Gap of an XYZ ferromagnet at its factorizing field on the square–octagon lattice

Spins ½ sit on the square–octagon lattice (each site has 2 square bonds and 1 linking bond). H sums a term h over the bonds: P + 2Q on square bonds and P + Q on linking bonds, where P projects on 2|↑↑⟩ − 3|↓↓⟩ and Q on the singlet. Bound the least nonzero level Δ in the limit of large tori.

All bounds are rounded outwards (lower ones down, upper ones up). The percentage width comes from the printed bounds.

In Pauli matrices, h = 3/4 − (19/26)XX′ − (7/26)YY′ − (1/4)ZZ′ − (5/52)(Z + Z′) on square bonds and h = 1/2 − (25/52)XX′ − (1/52)YY′ − (5/52)(Z + Z′) on linking bonds. The two uniform products of |↑⟩ ± (√6/3)|↓⟩ have zero energy, and overlap by 1/5 per site.

Upper bounds. Call one ground state's spin 0 and the orthogonal spin 1. Then h on square bonds gives 01 the energy 19/13 and 11 the energy 1/13, with amplitude −7/13 for 01 ↔ 10 and −√6/13 for 01 ↔ 11; h on linking bonds gives 01 the energy 25/26 and 11 the energy 1/13, with amplitude −1/26 for 01 ↔ 10 and −√6/13 for 01 ↔ 11. Waves of a few flips become orthogonal to both ground states on large tori. One flip spread evenly over all sites costs 2 × 12/13 + 1 × 12/13 = 36/13. The normalized uniform waves of one flip, two on square bonds and two on linking bonds have the matrix [[36/13,−2√6/13,−2√3/13], [−2√6/13,64/13,0], [−2√3/13,0,77/13]], whose lowest level gives Δ ≤ 2.69. Bloch waves of all configurations within 1, 2 moves of one flip (10, 32 per cell, 0.06 s) give 2.69, 2.66, and 93.4% of the best one's weight is on single flips. Allowing up to 5 moves gains nothing in the first 3 digits.

Lower bounds come from H² ≥ γH. In H², products of disjoint bonds are ≥ 0, and adjacent ones obey {h,h′} ≥ −c(h + h′), with c set by the worse parity sector of three spins:
linking then square, on ↓↑↑, ↑↓↑, ↑↑↓, ↓↓↓: h + h′ = [[21,−13,0,−12], [−13,39,−26,0], [0,−26,34,−12], [−12,0,−12,36]]/26, {h,h′} = [[104,−221,241,−186], [−221,338,−273,234], [241,−273,208,−264], [−186,234,−264,324]]/338, c = 0.2695 ≤ 0.27
square then square, on ↓↑↑, ↑↓↑, ↑↑↓, ↓↓↓: h + h′ = [[17,−13,0,−6], [−13,26,−13,0], [0,−13,17,−6], [−6,0,−6,18]]/13, {h,h′} = [[104,−221,205,−132], [−221,338,−221,156], [205,−221,104,−132], [−132,156,−132,162]]/169, c = 101/221
Also h ≤ h² ≤ 2h on square bonds and h² = h on linking bonds. So the weakest bonds, the square ones, are left with γ = 1 − 2 × 0.27 − 2 × 101/221 ≈ −0.45, which proves nothing.

Knabe's argument squares the star of bonds at each site, which counts each adjacent pair once and each h² twice. The star of 3 has gap ≥ 0.925. Then the weakest bonds, the square ones, are left with γ = 0.925 + 0.925 − 2 ≈ −0.15, which proves nothing.
The squares of bonds have gap ≥ 1.564 (a root of 169x³ − 1859x² + 5696x − 5008). Square each instead, correct the count of h², and pay c for the adjacent pairs left over. Then the weakest bonds, the linking ones, are left with γ = 1 − 4 × 0.27 ≈ −0.080, which proves nothing.

A semidefinite program instead splits H² − γH, sharing out its nearby products and each P and Q among clusters so that every cluster's operator is ≥ 0:
clusters added | shapes so far | unknown weights | Δ ≥ | seconds
three connected sites | 2 | 6 | 0.162 | 0.02
a site with its neighbours and all their mutual bonds | 3 | 12 | 0.810 | 0.03
loops of 4 and 8 sites | 5 | 26 | 1.96 | 0.6
all connected sets of 4 | 8 | 47 | 1.96 | 0.5
all connected sets of 5 | 15 | 133 | 2.04 | 0.9
Without the products of disjoint bonds, the last row would give 0.824.

So 2.04 ≤ Δ ≤ 2.66, a width of 23% of the upper bound.